At which order in the interaction does each density-matrix bound fail? Acrylonitrile (H₂CCHCN) with C2–C3 at 2.4 Å, (8e, 8o)

The model geometry is planar Cs, with these bond lengths in Å: C1–C2 1.33; C2–C3 1.41; C3–N 1.15; C1–H1 1.08; C1–H2 1.08; C2–H3 1.09. Angles: C2–C3–N 180°, C3–C2–C1 123°, H3–C2–C1 122°, H1–C1–C2 122°, H2–C1–C2 122°. Dihedral: C3–C2–C1–H1 0°. From there C2–C3 is set to 2.4 Å, the pieces moving rigidly. H is the Coulomb Hamiltonian of 8 electrons in the 8 active orbitals of a ¹A′ CASSCF/cc-pVDZ solution, with 10 inner orbitals (9 a′, 1 a″) kept full. The orbitals listed are the canonical Hartree–Fock orbitals of this H. This finite model is defined by its integrals in double precision, and its lower bounds say nothing about the continuum.

Orbitals (Cs labels; main atomic weights):
1 (a′): σ(C1–C2); C2 2p 30%, C1 2p 25%, C1 2s 23%
2 (a′): σ(C1–H2); C1 2p 49%, H2 1s 32%
3 (a′): σ(C2–C3); C3 2p 36%, C3 2s 27%, C2 2p 25%
4 (a″): π(C1–C2); C2 2p 53%, C1 2p 46%
5 (a′): σ*(C2–C3); C2 2p 47%, C3 2s 16%, C3 2p 15%
6 (a″): π*(C1–C2); C1 2p 53%, C2 2p 46%
7 (a′): σ*(C1–H2); H2 1s 50%, C1 2s 22%
8 (a′): σ*(C1–C2); C1 2p 35%, C2 2p 26%, C2 2s 19%

The determinant Φ with occupations |22220000⟩ lies at −169.6056 hartree. E is H's lowest singlet eigenvalue, in millihartree (mEh) from there, and −E will be called the correlation energy. Now let F be Φ's Fock operator and H(λ) = F + λ(H − F), with integrals again in double precision. E(λ) is its lowest singlet eigenvalue minus ⟨Φ|H(λ)|Φ⟩. How do the lower bounds on E(λ)/λ² depend on λ?

Energy bounds are rounded outwards (lower ones down, upper ones up). The gaps and percentages that follow come from the printed numbers.

⟨H⟩ is linear in the one- and two-electron density matrices (the moments), so its minimum under conditions that every state obeys is a lower bound, here certified in interval arithmetic. The minimizing moments are called the optimum. With annihilators a, occupations n = a†a and their total N, ⟨B†B⟩ ≥ 0 for any linear combination B of monomials aa (D), a†a† (Q) or a†a (G). For aaa (T1) or a†aa (T2), the three-electron terms cancel in ⟨B†B + BB†⟩ ≥ 0. The moments are spin-invariant, and obey the sum rules ⟨X(N − 8)⟩ = ⟨XS_z⟩ = 0 for X = 1 or a†a.

The orbital energies are −921, −718, −486, −457, 57, 205, 650, 898 mEh. As λ → 0, E/λ² tends to the MP2 energy. In it, moving electrons i,j → a,b gives −c(x² + y² − xy)/Δ, with the repulsion integrals x = (i,a|j,b) and y = (i,b|j,a), the rise Δ in orbital energies, and c = 1, 2 or 4 orderings of the indices. The largest terms are:
3,3 → 5,5: (3,5|3,5) = 151, so −151²/1086 = −21.0
4,4 → 6,6: (4,6|4,6) = 146, so −146²/1324 = −16.1
1,4 → 6,8: (1,6|4,8) = 24 and (1,8|4,6) = 96, so −4×(24² + 96² − 24×96)/2481 = −12.1
2,2 → 7,7: (2,7|2,7) = 123, so −123²/2736 = −5.5
2,4 → 6,8: (2,6|4,8) = −7 and (2,8|4,6) = −52, so −4×(7² + 52² − 7×52)/2278 = −4.2
2,4 → 5,6: (2,5|4,6) = 37 and (2,6|4,5) = 7, so −4×(37² + 7² − 37×7)/1437 = −3.2
1,1 → 8,8: (1,8|1,8) = 110, so −110²/3638 = −3.3
From unrounded integrals, all terms add up to −90.51 (uncertified).

Bounds on E/λ², from above by the numerically exact full-CI state Ψ, with each gap as a share of that correlation energy. Pauli caps each spin orbital at one electron, and – was not solved.
λ | weight of Φ | upper | D+Pauli | DQ | DG | DQG | DQG+T1 | DQG+T1+T2
1/32 | 0.99995 | −91.208 | −44129 (48283%) | −400 (339%) | −101.17 (11%) | −97.44 (6.8%) | −92.592 (1.5%) | –
1/16 | 0.99978 | −91.926 | −22717 (24612%) | −400 (335%) | −102.00 (11%) | −98.22 (6.8%) | −93.312 (1.5%) | –
1/8 | 0.9991 | −93.4237 | −12308 (13074%) | −402 (330%) | −103.76 (11%) | −99.86 (6.9%) | −94.822 (1.5%) | −93.4254 (0.0018%)
1/4 | 0.9959 | −96.6849 | −7182 (7328%) | −406 (320%) | −107.65 (11%) | −103.52 (7.1%) | −98.157 (1.5%) | −96.6941 (0.0095%)
1/2 | 0.9803 | −104.5497 | −4517 (4220%) | −422 (304%) | −117.31 (12%) | −112.61 (7.7%) | −106.424 (1.8%) | −104.6102 (0.058%)
1 | 0.866 | −129.226 | −3073 (2278%) | −905 (600%) | −150.1 (16%) | −142.33 (10%) | −133.36 (3.2%) | −129.745 (0.40%)
2 | 0.096 | −245.783 | −1934 (687%) | −1539 (526%) | −278.9 (13%) | −263.54 (7.2%) | −251.51 (2.3%) | −247.208 (0.58%)
−1/2 | 0.9891 | −81.3543 | −5964 (7231%) | −430 (429%) | −90.47 (11%) | −87.43 (7.5%) | −83.166 (2.2%) | −81.3809 (0.033%)
−1 | 0.963 | −74.8768 | −3567 (4664%) | −622 (731%) | −84.68 (13%) | −82.21 (9.8%) | −77.74 (3.8%) | −75.0602 (0.24%)
seconds at λ = 1 | – | – | 0.2 | 0.2 | 0.3 | 0.3 | 0.7 | 5.9

If a gap in E goes as λᵖ, then doubling λ multiplies the gap in E/λ² by 2ᵖ⁻².
conditions | λ | p
D+Pauli | 1/32 to 1/16 | 2 + log₂(22625.074/44037.792) = 1.0
DQ | 1/32 to 1/16 | 2 + log₂(308.074/308.792) = 2.0
DG | 1/32 to 1/16 | 2 + log₂(10.074/9.962) = 2.0
DQG | 1/32 to 1/16 | 2 + log₂(6.294/6.232) = 2.0
DQG+T1 | 1/32 to 1/16 | 2 + log₂(1.386/1.384) = 2.0
DQG+T1+T2 | 1/8 to 1/4 | 2 + log₂(0.0092/0.0017) = 4.4
To judge by these couplings: D+Pauli fails already at first order; DQ, DG, DQG and DQG+T1 get the second-order (MP2) term wrong; DQG+T1+T2 has an error that falls much faster than λ².

An eigenvalue is the least value of a condition's mean square over B with coefficients of norm 1. These are uncertified, like the moments below (– if above −10⁻⁵).
λ | 1/8 | 1/4 | 1/2 | 1 | 2 | −1/2 | −1
G at the DQ optimum | −0.019 | −0.074 | −0.27 | −2.6 | −3.0 | −0.29 | −2.7
T1 at the DQG optimum | −0.00008 | −0.00034 | −0.0015 | −0.0097 | −0.12 | −0.0011 | −0.0037
T2 at the DQG optimum | −0.00012 | −0.00052 | −0.0026 | −0.015 | −0.18 | −0.0016 | −0.0058

At λ = 1/4, the DQ optimum violates G, for example on orbital 5 [σ*(C2–C3)]. For B = a†₅↑a₅↓, B†B = (1−n₅↑)n₅↓ = n₅↓ − n₅↑n₅↓ has the rounded mean 0.000 in Ψ, but −0.003 in that optimum.

At λ = 1/4, the DQG optimum violates T1, for example on orbitals 2 [σ(C1–H2)], 3 [σ(C2–C3)] and 5 [σ*(C2–C3)]. Take B₁ = a₅↑a₃↓a₃↑ and B₂ = a₅↑a₃↓a₂↑ (braces are anticommutators).
rounded mean of | Ψ | DQG
{B₁†, B₁} = n₃↑n₃↓n₅↑ + (1−n₃↑)(1−n₃↓)(1−n₅↑) = 1 − n₃↑ − n₃↓ − n₅↑ + n₃↑n₃↓ + n₃↑n₅↑ + n₃↓n₅↑ | 0.00018 | 0.00010
{B₂†, B₂} = n₂↑n₃↓n₅↑ + (1−n₂↑)(1−n₃↓)(1−n₅↑) | 0.00018 | 0.00004
{B₁†, B₂} = [n₃↓n₅↑ − (1−n₃↓)(1−n₅↑)]a†₃↑a₂↑ = −(1 − n₃↓ − n₅↑)a†₃↑a₂↑ | −0.00012 | −0.00017
In the last column the cross term's size exceeds the Cauchy–Schwarz limit √(0.00010×0.00004) = 0.00006. For B = B₁ + B₂, ⟨B†B + BB†⟩ = 0.00010 + 0.00004 − 2×0.00017 = −0.00020, against 0.00012 in Ψ.

At λ = 1/4, the DQG optimum violates T2, for example on orbitals 2 [σ(C1–H2)], 4 [π(C1–C2)], 5 [σ*(C2–C3)] and 6 [π*(C1–C2)]. Take B₁ = a†₅↓a₆↓a₂↑ and B₂ = a†₅↓a₅↑a₄↓.
rounded mean of | Ψ | DQG
{B₁†, B₁} = n₂↑(1−n₅↓)n₆↓ + (1−n₂↑)n₅↓(1−n₆↓) = n₅↓ − n₂↑n₅↓ + n₂↑n₆↓ − n₅↓n₆↓ | 0.00130 | 0.00121
{B₂†, B₂} = n₄↓n₅↑(1−n₅↓) + (1−n₄↓)(1−n₅↑)n₅↓ | 0.00017 | −0.00002
{B₁†, B₂} = [(1−n₅↓) + n₅↓]a†₂↑a†₆↓a₅↑a₄↓ = a†₂↑a†₆↓a₅↑a₄↓ | −0.00027 | −0.00034
The last column's −0.00002 for B₂ is already impossible, and the cross term makes it worse. For B = B₁ + 3B₂, ⟨B†B + BB†⟩ = 0.00121 − 9×0.00002 − 6×0.00034 = −0.00101, against 0.00121 in Ψ.

At λ = 2, the DQ optimum violates G, for example on orbitals 4 [π(C1–C2)] and 6 [π*(C1–C2)]. For B = a†₄↑a₆↑, B†B = (1−n₄↑)n₆↑ = n₆↑ − n₄↑n₆↑ has the mean 0.350 in Ψ, but −1.000 in that optimum.

At λ = −1, the DG optimum violates Q, for example on orbitals 2 [σ(C1–H2)], 3 [σ(C2–C3)] and 5 [σ*(C2–C3)]. Take B₁ = a†₅↑a†₅↓, B₂ = a†₃↑a†₃↓ and B₃ = a†₂↑a†₂↓.
rounded mean of | Ψ | DG
B₁†B₁ = (1−n₅↑)(1−n₅↓) = 1 − n₅↑ − n₅↓ + n₅↑n₅↓ | 0.9824 | 0.9811
B₂†B₂ = (1−n₃↑)(1−n₃↓) = 1 − n₃↑ − n₃↓ + n₃↑n₃↓ | 0.0098 | 0.0114
B₃†B₃ = (1−n₂↑)(1−n₂↓) = 1 − n₂↑ − n₂↓ + n₂↑n₂↓ | 0.0025 | 0.0030
B₁†B₂ = a₅↓a₅↑a†₃↑a†₃↓ = a†₃↑a†₃↓a₅↓a₅↑ | 0.0961 | 0.1052
B₁†B₃ = a₅↓a₅↑a†₂↑a†₂↓ = a†₂↑a†₂↓a₅↓a₅↑ | 0.0254 | 0.0368
B₂†B₃ = a₃↓a₃↑a†₂↑a†₂↓ = a†₂↑a†₂↓a₃↓a₃↑ | 0.0027 | 0.0000
For B = B₁ − 6B₂ − 5B₃, the last column gives ⟨B†B⟩ = 0.9811 + 36×0.0114 + 25×0.0030 − 12×0.1052 − 10×0.0368 + 60×0.0000 = −0.1639, against 0.1525 in Ψ.

The DQ gap is 37 times the DG gap with repulsion (λ = 1), and 56 times it with attraction (λ = −1).